Testing whether energies add for a hindered plane rotor

(a) A plane rotor has H = −d²/dθ² + V with V = 4 cos 2θ + 2 cos 4θ, on 2π-periodic functions and in units of its rotational constant. E₀ is its lowest energy. The ground state has no node, so work among states even in θ. With c = cos θ ∈ [−1, 1], V = 16c⁴ − 8c² − 2. Let e₁ and e₂ be the corresponding energies with V replaced by V₁ = 16c⁴ and by V₂ = −8c² − 2. Prove or refute the claim E₀ ≥ e₁ + e₂.
(b) As in (a), with V = 4 cos 2θ + 9 cos 4θ (which becomes 72c⁴ − 64c² + 5), V₁ = 72c⁴ and V₂ = 5 − 64c².

Bounds are rounded outwards (lower ones down, upper ones up). Percentages and bounds on e₁ + e₂ come from the rounded numbers as printed.

(a) Adding the two Hamiltonians counts the kinetic energy twice, so the claim is not automatic. For real W(θ), integrating ‖ψ′ + Wψ‖² by parts gives H = A†A + U, with A = d/dθ + W and U = V + W′ − W². As A†A ≥ 0, H ≥ inf U, and a number lies under U if the difference can be written with no negative term.

For V₁. Take ψ = 1 − c², so that ψ′ = 2c sin θ. Averaging over the normalized measure, ⟨cⁿ⁺²⟩/⟨cⁿ⟩ = (n + 1)/(n + 2) and odd moments vanish, so ⟨c²⟩ = 1/2, ⟨c⁴⟩ = 3/8, ⟨c⁶⟩ = 5/16 and ⟨c⁸⟩ = 35/128. Then
  norm = ⟨c⁴ − 2c² + 1⟩ = 3/8 − 1 + 1 = 3/8
  kinetic = ⟨−4c⁴ + 4c²⟩ = −3/2 + 2 = 1/2
  potential = ⟨16c⁸ − 32c⁶ + 16c⁴⟩ = 35/8 − 10 + 6 = 3/8
and e₁ ≤ (1/2 + 3/8)/(3/8) = 7/3 < 2.34.

For V₂. Take ψ = 1 + 6c², so that ψ′ = −12c sin θ. Averaging over the normalized measure, ⟨cⁿ⁺²⟩/⟨cⁿ⟩ = (n + 1)/(n + 2) and odd moments vanish, so ⟨c²⟩ = 1/2, ⟨c⁴⟩ = 3/8 and ⟨c⁶⟩ = 5/16. Then
  norm = ⟨36c⁴ + 12c² + 1⟩ = 27/2 + 6 + 1 = 41/2
  kinetic = ⟨−144c⁴ + 144c²⟩ = −54 + 72 = 18
  potential = ⟨−288c⁶ − 168c⁴ − 32c² − 2⟩ = −90 − 63 − 16 − 2 = −171
and e₂ ≤ (18 − 171)/(41/2) = −306/41 < −7.46.

For V. With W = ac³ sin θ, U = a²c⁸ − a²c⁶ + (4a + 16)c⁴ − (3a + 8)c² − 2, and inf U is largest near a = −5.33. For W = −5c³ sin θ,
  W′ = 15c² − 20c⁴ and W² = 25c⁶ − 25c⁸
  U = 25c⁸ − 25c⁶ − 4c⁴ + 7c² − 2
  U + 2 = 25c⁸ − 25c⁶ − 4c⁴ + 7c² = c²(c² − 2/3)²(25c² + 1/3) + 8c²(c² − 11/12)² + 7c²/54 ≥ 0
so E₀ ≥ −2.

So e₁ + e₂ ≤ −5.12 < −2.00 ≤ E₀, and the claim is true here. Numerically (uncertified) e₁ ≈ 2.258, e₂ ≈ −7.514 and E₀ ≈ −1.294, so the sum is off by 232% of the zero-point energy (1.71).

(b) For V₁. Take ψ = 1 − c², so that ψ′ = 2c sin θ. Averaging over the normalized measure, ⟨cⁿ⁺²⟩/⟨cⁿ⟩ = (n + 1)/(n + 2) and odd moments vanish, so ⟨c²⟩ = 1/2, ⟨c⁴⟩ = 3/8, ⟨c⁶⟩ = 5/16 and ⟨c⁸⟩ = 35/128. Then
  norm = ⟨c⁴ − 2c² + 1⟩ = 3/8 − 1 + 1 = 3/8
  kinetic = ⟨−4c⁴ + 4c²⟩ = −3/2 + 2 = 1/2
  potential = ⟨72c⁸ − 144c⁶ + 72c⁴⟩ = 315/16 − 45 + 27 = 27/16
and e₁ ≤ (1/2 + 27/16)/(3/8) = 35/6 < 5.84.

For V₂. Take ψ = 1 + 59c², so that ψ′ = −118c sin θ. Averaging over the normalized measure, ⟨cⁿ⁺²⟩/⟨cⁿ⟩ = (n + 1)/(n + 2) and odd moments vanish, so ⟨c²⟩ = 1/2, ⟨c⁴⟩ = 3/8 and ⟨c⁶⟩ = 5/16. Then
  norm = ⟨3481c⁴ + 118c² + 1⟩ = 10443/8 + 59 + 1 = 10923/8
  kinetic = ⟨−13924c⁴ + 13924c²⟩ = −10443/2 + 6962 = 3481/2
  potential = ⟨−222784c⁶ + 9853c⁴ + 526c² + 5⟩ = −69620 + 29559/8 + 263 + 5 = −525257/8
and e₂ ≤ (3481/2 − 525257/8)/(10923/8) < −46.81.

For V. With W = ac³ sin θ, U = a²c⁸ − a²c⁶ + (4a + 72)c⁴ − (3a + 64)c² + 5, and inf U is largest near a = −4.00. For W = −4c³ sin θ,
  W′ = 12c² − 16c⁴ and W² = 16c⁶ − 16c⁸
  U = 16c⁸ − 16c⁶ + 56c⁴ − 52c² + 5
  U + 8 = 16c⁸ − 16c⁶ + 56c⁴ − 52c² + 13 = (c² − 1/2)²(16c⁴ + 52) ≥ 0
so E₀ ≥ −8.

So e₁ + e₂ ≤ −40.97 < −8.00 ≤ E₀, and the claim is true here. Numerically (uncertified) e₁ ≈ 4.035, e₂ ≈ −51.259 and E₀ ≈ −2.680, so the sum is off by 681% of the zero-point energy (6.54).